A two-dimensional exciton near a dielectric interface in a magnetic field

At the distance d = 1 begins a medium with 9 times the permittivity, so v = 1/r − 0.8/√(r² + 4). In excitonic units the relative motion in the continuum plane has H = −½∇² + V, with V = −v + 0.005r² for equal masses and zero pseudomomentum in a field B = 0.2. Enclose E, the lowest level with angular momentum m = 2.

Bounds are rounded outwards (lower ones down, upper ones up), and coefficients so as to raise the parabola. Gaps and percentages come from the printed numbers.

On radial functions, with measure r dr, H = −½(d²/dr² + (1/r)d/dr) + 2/r² + V. Near 0, v ≈ 1/r − 0.4, and far out v ≈ 0.2/r + 1.6/r³. Since V ≥ −1/r, the Coulomb level with no nodes, n = 5/2, gives E ≥ −1²/(2·2.5²) = −2/25. V is concave in r², so it lies below the parabola −0.0823 + 0.006243r² that touches at r = 5.2. Its frequency is ω = √0.012486, so E ≤ −0.0823 + 3ω ≤ 0.253.

The positive function ψ = r² (r + 260)^(2860) exp(−11.4r) has
  Hψ/ψ = V − 64.98 + 1/r + 32631.5/(r + 260) − 4088370/(r + 260)².
Interval arithmetic shows that this exceeds 0.212 everywhere, so by Barta's theorem E does too.
Some values, each from the unrounded v:
r | r·v | V | parabola | Hψ/ψ
0.1 | 0.960 | −9.60 | −0.0822 | 0.445
0.5 | 0.806 | −1.61 | −0.0807 | 0.427
1 | 0.642 | −0.637 | −0.0761 | 0.391
2 | 0.434 | −0.197 | −0.0573 | 0.312
4 | 0.284 | 0.00889 | 0.0176 | 0.223
5 | 0.257 | 0.0736 | 0.0738 | 0.213
7 | 0.231 | 0.212 | 0.224 | 0.241
10 | 0.216 | 0.478 | 0.542 | 0.374
20 | 0.204 | 1.99 | 2.41 | 1.45

Temple's E ≥ ⟨H⟩ − variance/(ρ − ⟨H⟩) needs a floor ρ under all but one level of m = 2. Counting nodes in a staircase below V gives ρ = 0.431. The trial φ = r² (1 + 0.33r)exp(−0.73r) has Hφ = r² (0.2467 − 0.0879285r)exp(−0.73r) + (V + 1/r)φ, so ⟨H⟩ ≈ 0.17885 − 0.07401 + 0.13950 = 0.24434, the first term being kinetic, with variance 0.00372. Subtracting 0.00372/0.187 gives E ≥ 0.224.

Lehmann's and Ritz's bounds from r² (1 + (α − 0.4)r)exp(−αr), with a geometric sequence of α chosen afresh in each row. The moments (uncertified) are Ritz's, and the variance is that of the mixture with the highest Temple bound. Gaps are relative to the last ⟨v⟩.
functions | first α | ratio | ⟨r⟩ | ⟨v⟩ | variance | lower | upper | gap/⟨v⟩ | seconds, given the α
1 | 0.73 | – | 4.93 | 0.0740 | 0.0037 | 0.224 | 0.245 | 0.30 | 0.006
2 | 0.88 | 1.2 | 4.86 | 0.0703 | 0.0011 | 0.2327 | 0.2381 | 0.077 | 0.008
3 | 1 | 1.2 | 4.80 | 0.0704 | 4.9e-4 | 0.2346 | 0.2366 | 0.029 | 0.01
5 | 0.6 | 1.2 | 4.80 | 0.0703 | 1.0e-4 | 0.23570 | 0.23608 | 0.0054 | 0.01
8 | 0.7 | 1.2 | 4.80 | 0.0701 | 6.1e-6 | 0.235992 | 0.236013 | 3.0e-4 | 0.02
12 | 0.6 | 1.2 | 4.80 | 0.0701 | 3.2e-7 | 0.2360087 | 0.2360102 | 2.1e-5 | 0.03
17 | 0.5 | 1.2 | 4.80 | 0.0701 | 4.3e-8 | 0.23600987 | 0.23601009 | 3.1e-6 | 0.04

So 0.23600987 ≤ E ≤ 0.23601009. Half of the variance comes from r < 8.2 with one function, and from r < 13 with 17. Relative to ⟨v⟩, the earlier lower bounds fall short of the best upper one by 451% (Coulomb) and 34% (Barta).

Varying d:
d | parabola | lower | upper
0.35 | 0.2617 | 0.253941 | 0.253945
0.7 | 0.2579 | 0.245691 | 0.245694
1 | 0.253 | 0.236009 | 0.236011
1.4 | 0.2446 | 0.221500 | 0.221502
2.8 | 0.2108 | 0.176167 | 0.176184